Proving Temple's hypothesis for ¹Σ⁺, ³Σ⁺ and ³Π in BeH₂⁴⁺ (line with spacings R and 5R/4, R = 1.25 bohr)

Two electrons move in the continuum around fixed nuclei: Be, H(1) and H(2) lie on a line in that order, with spacings R and 5R/4, where R = 1.25. In atomic units Ĥ = h₁ + h₂ + 1/r₁₂, with h = −∇²/2 − 4/r_Be − 1/r_H(1) − 1/r_H(2). Energies omit the nuclear repulsion, 4/1.25 + 1/1.563 + 4/2.813 ≈ 5.262. The point group is C∞v, of whose rotations about the z axis only multiples of 45° are used to sort the states. In each of the sectors ¹Σ⁺ (totally symmetric), ³Σ⁺ and ³Π (transforming like x), the levels are E₀ ≤ E₁ ≤ …, with each multiplet counted once. How much repulsion must a bound on E₁ keep for Temple's inequality to bound E₀?

Bounds are rounded outwards (lower ones and ρ down, upper ones up). Gaps and widths come from the printed numbers, and the gaps are rounded up.

For a normalized ψ of K symmetrized correlated Gaussians, λ = ⟨Ĥ⟩ is an upper bound and r = (Ĥ − λ)ψ is the residual. If λ < ρ ≤ E₁, then (Ĥ − E₀)(Ĥ − ρ) ≥ 0, which gives Temple's E₀ ≥ λ − ‖r‖²/(ρ − λ). Even with half its kinetic energy, h is certified to stay above −18.5. So with T the electrons' kinetic energy and any s > 0, Ĥ + c ≥ (T + s)/2 for c = 37 + s/2. Dividing the product by Ĥ + c discounts the residual's short wavelengths, and gives the weighted bound E₀ ≥ λ − μ(ρ + c)/(ρ − λ) for a certified μ ≥ 2⟨r|(T + s)⁻¹|r⟩. Both norms are rounded up far enough to cover the rounding of λ.

The states of h below −0.82 are counted by the eigenvalues above 1 of its Birman–Schwinger kernel. Expanding that in 1950 Sturmians, with a bound on the rest, shows that eigenvalue number 32 is at most 0.969, so there are only 31: 11×σ + 6×π + 3×δ + φ. Gaussian orbitals |i⟩ approximate those, and 7×σ + 3×π + δ more, marked °, allow for correlation. Bounds on their residuals prove h ≥ Σ eᵢ|i⟩⟨i| − 0.82(1 − P), where P projects on all 46. These are the main ones used below, with their radius about the centre of charge, their mean inverse distance from each kind of centre (which shows where they sit) and their e:

orbital | √⟨r²⟩ | ⟨1/r_Be⟩ | ⟨1/r_H(1)⟩ | ⟨1/r_H(2)⟩ | e
1σ | 0.792 | 4.00 | 0.81 | 0.36 | −9.164
2σ | 1.04 | 1.00 | 1.54 | 0.57 | −3.800
1π | 1.36 | 1.04 | 0.71 | 0.37 | −3.025
3σ | 1.82 | 1.05 | 0.51 | 0.30 | −2.778
4σ | 2.0 | 0.59 | 0.73 | 1.13 | −2.406
2π | 2.1 | 0.56 | 0.62 | 0.49 | −1.860
5σ | 2.3 | 0.55 | 0.71 | 0.40 | −1.798
3π | 2.9 | 0.50 | 0.41 | 0.27 | −1.514
6σ | 2.7 | 0.53 | 0.54 | 0.67 | −1.406
7σ | 3.4 | 0.50 | 0.33 | 0.25 | −1.393
4π | 3.2 | 0.39 | 0.40 | 0.45 | −1.191
5π | 4.0 | 0.33 | 0.35 | 0.29 | −1.061
7π° | 2.5 | 0.96 | 0.51 | 0.32 | −0.496
14σ° | 2.9 | 0.71 | 0.60 | 1.26 | −0.128
15σ° | 2.5 | 0.75 | 1.68 | 0.60 | −0.085
17σ° | 1.0 | 2.75 | 1.19 | 0.44 | 3.984

Without repulsion a configuration has its bare energy, the sum of its e. A state with an electron outside P is only known to lie above −9.164 − 0.82 = −9.984, a ceiling on every bound from these orbitals. Bazley's projection restores part of the repulsion: by Cauchy–Schwarz, 1/r₁₂ is at least the operator that is (Q r₁₂ Q)⁻¹ on a set Q of configurations and 0 elsewhere, so that replacement lowers every level. A bound is set either by an eigenvalue of the matrix inside Q or by something left outside. Q starts from the lowest two configurations. Each later step adds the lowest one outside if that holds the bound down, and otherwise the one that gains most at that step. The first few give a certificate: with their bare energies D on a diagonal and a rounded matrix M ≥ Q r₁₂ Q, completing squares in D + M⁻¹ − x leaves as many negative ones as there are eigenvalues below x. That is done with the exact M⁻¹ and shown rounded, without terms under 0.0005, and rounding M and x can leave it a little below the table's row for the same configurations. The conclusions use each table's last row, and not these short certificates. Each table also shows how far below λ the two bounds on E₀ fall with that ρ, rounded up.

¹Σ⁺ has 18·19/2 (σ⊗σ) + 9·10/2 (π⊗π) + 4·5/2 (δ⊗δ) + 1·2/2 (φ⊗φ) = 227 configurations. With K = 128 (15 s), λ = −15.9846707, ‖r‖² = 1.24, s = 10, c = 42 and μ = 2.06×10⁻⁶.

added to Q | its bare energy | ρ set by | ρ | ρ − λ | Temple gap | weighted gap
nothing |  | 1σ 2σ | −12.964 | 3.0206707 | 0.411 | 0.0000199
(1σ)² | −9.164 − 9.164 = −18.328 | 1σ 2σ | −12.964 | 3.0206707 | 0.411 | 0.0000199
1σ 2σ | −9.164 − 3.800 = −12.964 | Q's matrix | −12.197 | 3.7876707 | 0.328 | 0.0000163
1σ 4σ | −9.164 − 2.406 = −11.570 | Q's matrix | −12.172 | 3.8126707 | 0.326 | 0.0000162
1σ 6σ | −9.164 − 1.406 = −10.570 | Q's matrix | −12.161 | 3.8236707 | 0.325 | 0.0000161
1σ 17σ° | −9.164 + 3.984 = −5.180 | Q's matrix | −12.154 | 3.8306707 | 0.324 | 0.0000161
1σ 14σ° | −9.164 − 0.128 = −9.292 | Q's matrix | −12.150 | 3.8346707 | 0.324 | 0.0000161
all 227 |  | Q's matrix | −12.081 | 3.9036707 | 0.318 | 0.0000158

Dropping the repulsion already gives ρ > λ. For the first three, with x = −12.173:

rows of M | rows of M⁻¹, to four decimals | diagonal of D + M⁻¹ − x
0.549  −0.103  −0.054 | 1.8590  0.1641  0.0686 | −4.2960
−0.103  1.332  −0.395 | 0.1641  0.8036  0.1356 | 0.0126
−0.054  −0.395  2.407 | 0.0686  0.1356  0.4392 | 1.0422

The quadratic form is about −4.296(v₁ − 0.038v₂ − 0.016v₃)² + 1.043(v₃ + 0.132v₂)² + 0.0006v₂². Outside Q nothing is below 1σ 3σ at −11.942, so E₁ ≥ −12.173, against the table's −12.172.

³Σ⁺ has 18·17/2 (σ⊗σ) + 9·8/2 (π⊗π) + 4·3/2 (δ⊗δ) = 195 configurations. With K = 256 (41 s), λ = −12.159966, ‖r‖² = 0.938, s = 10, c = 42 and μ = 3.98×10⁻⁶.

added to Q | its bare energy | ρ set by | ρ | ρ − λ | Temple gap | weighted gap
nothing |  | 1σ 3σ | −11.942 | 0.217966 | 4.31 | 0.000549
1σ 2σ | −9.164 − 3.800 = −12.964 | 1σ 3σ | −11.942 | 0.217966 | 4.31 | 0.000549
1σ 3σ | −9.164 − 2.778 = −11.942 | 1σ 4σ | −11.570 | 0.589966 | 1.59 | 0.000206
1σ 4σ | −9.164 − 2.406 = −11.570 | Q's matrix | −11.233 | 0.926966 | 1.02 | 0.000133
1σ 7σ | −9.164 − 1.393 = −10.557 | Q's matrix | −11.218 | 0.941966 | 0.996 | 0.000131
1σ 15σ° | −9.164 − 0.085 = −9.249 | Q's matrix | −11.214 | 0.945966 | 0.992 | 0.000130
1σ 14σ° | −9.164 − 0.128 = −9.292 | Q's matrix | −11.210 | 0.949966 | 0.988 | 0.000129
all 195 |  | Q's matrix | −11.157 | 1.002966 | 0.936 | 0.000123

Dropping the repulsion already gives ρ > λ. For the first three, with x = −11.234:

rows of M | rows of M⁻¹, to four decimals | diagonal of D + M⁻¹ − x
1.386  −0.105  −0.367 | 0.7554  0.0515  0.1134 | −0.9746
−0.105  1.425  0.052 | 0.0515  0.7058  −0.0073 | −0.0022
−0.367  0.052  2.422 | 0.1134  −0.0073  0.4302 | 0.0942

The quadratic form is about −0.975(v₁ − 0.053v₂ − 0.116v₃)² + 0.107(v₃ − 0.013v₂)² + 0.0005v₂². Outside Q nothing is below 1σ 5σ at −10.962, so E₁ ≥ −11.234, against the table's −11.233.

³Π has 18·9 (σ⊗π) + 9·4 (π⊗δ) + 4·1 (δ⊗φ) = 202 configurations. With K = 256 (57 s), λ = −11.313714, ‖r‖² = 1.13, s = 10, c = 42 and μ = 1.31×10⁻⁵. This ψ also reaches ³Φ, which Bazley's bound puts above −9.984.

added to Q | its bare energy | ρ set by | ρ | ρ − λ | Temple gap | weighted gap
nothing |  | 1σ 2π | −11.024 | 0.289714 | 3.91 | 0.001401
1σ 1π | −9.164 − 3.025 = −12.189 | 1σ 2π | −11.024 | 0.289714 | 3.91 | 0.001401
1σ 2π | −9.164 − 1.860 = −11.024 | 1σ 3π | −10.678 | 0.635714 | 1.78 | 0.000646
1σ 3π | −9.164 − 1.514 = −10.678 | Q's matrix | −10.561 | 0.752714 | 1.51 | 0.000548
1σ 5π | −9.164 − 1.061 = −10.225 | Q's matrix | −10.553 | 0.760714 | 1.49 | 0.000542
1σ 7π° | −9.164 − 0.496 = −9.660 | Q's matrix | −10.545 | 0.768714 | 1.47 | 0.000537
1σ 4π | −9.164 − 1.191 = −10.355 | Q's matrix | −10.536 | 0.777714 | 1.46 | 0.000530
all 202 |  | Q's matrix | −10.523 | 0.790714 | 1.43 | 0.000522

Dropping the repulsion already gives ρ > λ. For the first three, with x = −10.561:

rows of M | rows of M⁻¹, to four decimals | diagonal of D + M⁻¹ − x
1.283  −0.235  −0.315 | 0.8161  0.0772  0.0919 | −0.8119
−0.235  2.238  0.206 | 0.0772  0.4574  −0.0266 | −0.0056
−0.315  0.206  2.623 | 0.0919  −0.0266  0.3944 | 0.2774

The quadratic form is about −0.812(v₁ − 0.095v₂ − 0.113v₃)² + 0.288(v₃ − 0.062v₂)² + 0.0006v₂². Outside Q nothing is below 1σ 4π at −10.355, so E₁ ≥ −10.561.

Below, E₀ is enclosed by λ and the smallest gap. Separate Ritz calculations bound E₁ from above. The width of E₀'s enclosure is given relative to the ionization energy (the ion's ground energy, from a separate trial function, less this level's upper bound: −9.162 + 15.984 = 6.822 for ¹Σ⁺, −9.162 + 12.159 = 2.997 for ³Σ⁺, −9.162 + 11.313 = 2.151 for ³Π).

sector | leading configurations of E₀ → E₁ (uncertified) | E₀ | width | E₁ | E₁ − E₀
¹Σ⁺ | (1σ)² (98%) → 1σ 2σ (93%) | [−15.9846865, −15.9846707] | 0.00023% | [−12.081, −12.056] | [3.903, 3.929]
³Σ⁺ | 1σ 2σ (97%) → 1σ 3σ (95%) | [−12.160089, −12.159966] | 0.0041% | [−11.157, −11.148] | [1.002, 1.013]
³Π | 1σ 1π (95%) → 1σ 2π (91%) | [−11.314236, −11.313714] | 0.024% | [−10.523, −10.509] | [0.790, 0.806]

The second Ritz value of ψ's Gaussians, −12.005 in ¹Σ⁺ and −11.146 in ³Σ⁺, is above E₁ and would be a false ρ. The lowest triplet is ³Σ⁺, as the same methods give ³Π ≥ −11.314236, ³Δ ≥ −10.324 and at least −9.984 in every other sector.